Exact dimer ground states of a spin-½ chain with two dimers per cell

Each cell n ∈ ℤ has spins aₙ, bₙ, cₙ and dₙ of length ½ (ħ = 1), in that order. With Tₙ = aₙ + bₙ and Uₙ = cₙ + dₙ,

H = D + λV, D = Σₙ [0.5 Tₙ² + 0.5 Uₙ²], V = Σₙ [cₙ·Tₙ + aₙ₊₁·Uₙ + cₙ₊₁·Uₙ].

Singlets on these dimers have energy 0. Bracket the range −λ₋ ≤ λ ≤ λ₊ in which no state is lower.

Bounds are rounded outwards (lower ones down, upper ones up), but values after ≈ are rounded to the nearest. Percentages come from the printed bounds.

If C is a spin, or a sum of spins, outside a dimer of total spin T, and has length at most ℓ, then −r T²/2 ≤ C·T ≤ ℓ T²/2, with r = 1 for ℓ = ½ and ℓ + 1 otherwise, the triplet being the worst case. H ≥ 0 as long as each dimer's term in D pays for its terms in λV.

For λ > 0, the terms of V, grouped by dimer, obey cₙ·Tₙ ≥ −Tₙ²/2 and (aₙ₊₁ + cₙ₊₁)·Uₙ ≥ −2 Uₙ²/2, so λ₊ ≥ 1/2. H is also the sum of the translates of

0.5 T₂² + 0.5 U₁² + λ[c₂·T₂ + a₂·U₁ + c₂·U₁],

which on c₁…c₂ first turns negative at |λ| = 0.7192 for total spin ½ and 2.0000 for 3/2 (and no sooner for any other), so λ₊ ≥ 0.719.

Any state with ⟨λV⟩ < 0 wins once |λ| > ⟨D⟩/|⟨V⟩|. Trial states that gained little or nothing are left out. As a product state that repeats every cell, couple b₁ with c₁ to a singlet, so that ⟨b₁·c₁⟩ = −3/4; likewise d₁ with a₂. Per cell this has ⟨D⟩ = 3/2 and ⟨V⟩ = −3/2, so λ₊ ≤ 1. The best state of a finite run, with singlets elsewhere, gives λ₊ ≤ 0.9366 on c₁…b₃ (total spin 1), 0.8658 on c₁…d₃ (1) and 0.8509 on c₁…b₄ (1). Matrix-product states of bond dimension χ give λ₊ ≤ 1.1330/1.4403 ≤ 0.7867 (χ = 4), 0.9788/1.3096 ≤ 0.7475 (χ = 8) and 0.9283/1.2455 ≤ 0.7454 (χ = 16). Sharing each term among its copies in a cluster, equally or optimally, gives these lower bounds on λ₊:

best cluster tried of each length | equal shares | optimized | short of 0.7454 by | time
c₁…c₂ | 0.719 | 0.719 | 3.5% | 0.02 s
b₁…c₂ | 0.719 | 0.719 | 3.5% | 0.02 s
a₁…c₂ | 0.654 | 0.719 | 3.5% | 0.03 s
c₁…b₃ | 0.632 | 0.731 | 1.9% | 0.03 s
c₁…c₃ | 0.719 | 0.7364 | 1.2% | 0.08 s
b₁…c₃ | 0.719 | 0.7364 | 1.2% | 0.1 s
a₁…c₃ | 0.6819 | 0.7364 | 1.2% | 0.5 s
c₁…b₄ | 0.670 | 0.7399 | 0.74% | 3 s

So 0.7399 ≤ λ₊ ≤ 0.7454. The lower bound comes from the row c₁…b₄, and the upper from the state with χ = 16, by separate certificates that are not printed.

For λ < 0, the terms of −V, grouped by dimer, obey −cₙ·Tₙ ≥ −(1/2) Tₙ²/2 and −(aₙ₊₁ + cₙ₊₁)·Uₙ ≥ −Uₙ²/2, so λ₋ ≥ 1. H is also the sum of the translates of

0.5 T₂² + 0.5 U₁² + λ[c₂·T₂ + a₂·U₁ + c₂·U₁],

which on c₁…c₂ first turns negative at |λ| = 1.2361 for total spin 3/2 and 1.3333 for 5/2 (and no sooner for any other), so λ₋ ≥ 1.236.

As a product state that repeats every cell, couple d₁ + a₂ (spin 1) with b₂ to total spin ½, pointing up, so that, for example, ⟨d₁·b₂⟩ = −1/2, ⟨dᶻ₁⟩ = 1/3 and ⟨bᶻ₂⟩ = −1/6; point c₁ up. Per cell this has ⟨D⟩ = 7/6 and ⟨V⟩ = 11/12, so λ₋ ≤ 14/11 ≈ 1.2727. Matrix-product states give λ₋ ≤ 1.18089/0.94956 ≤ 1.2437 (χ = 8). Clusters give these lower bounds on λ₋:

best cluster tried of each length | equal shares | optimized | short of 1.2437 by | time
c₁…c₂ | 1.2360 | 1.2360 | 0.62% | 0.02 s
b₁…c₂ | 1.2360 | 1.2360 | 0.62% | 0.02 s
a₁…c₂ | 1.159 | 1.2360 | 0.62% | 0.03 s
c₁…b₃ | 0.923 | 1.2408 | 0.23% | 0.05 s
c₁…c₃ | 1.2360 | 1.2412 | 0.20% | 0.08 s
b₁…c₃ | 1.2360 | 1.2412 | 0.20% | 0.2 s
a₁…c₃ | 1.189 | 1.2412 | 0.20% | 0.7 s
c₁…b₄ | 1.057 | 1.2418 | 0.15% | 3 s

So 1.2418 ≤ λ₋ ≤ 1.2437. The lower bound comes from the row c₁…b₄, and the upper from the state with χ = 8, by separate certificates that are not printed.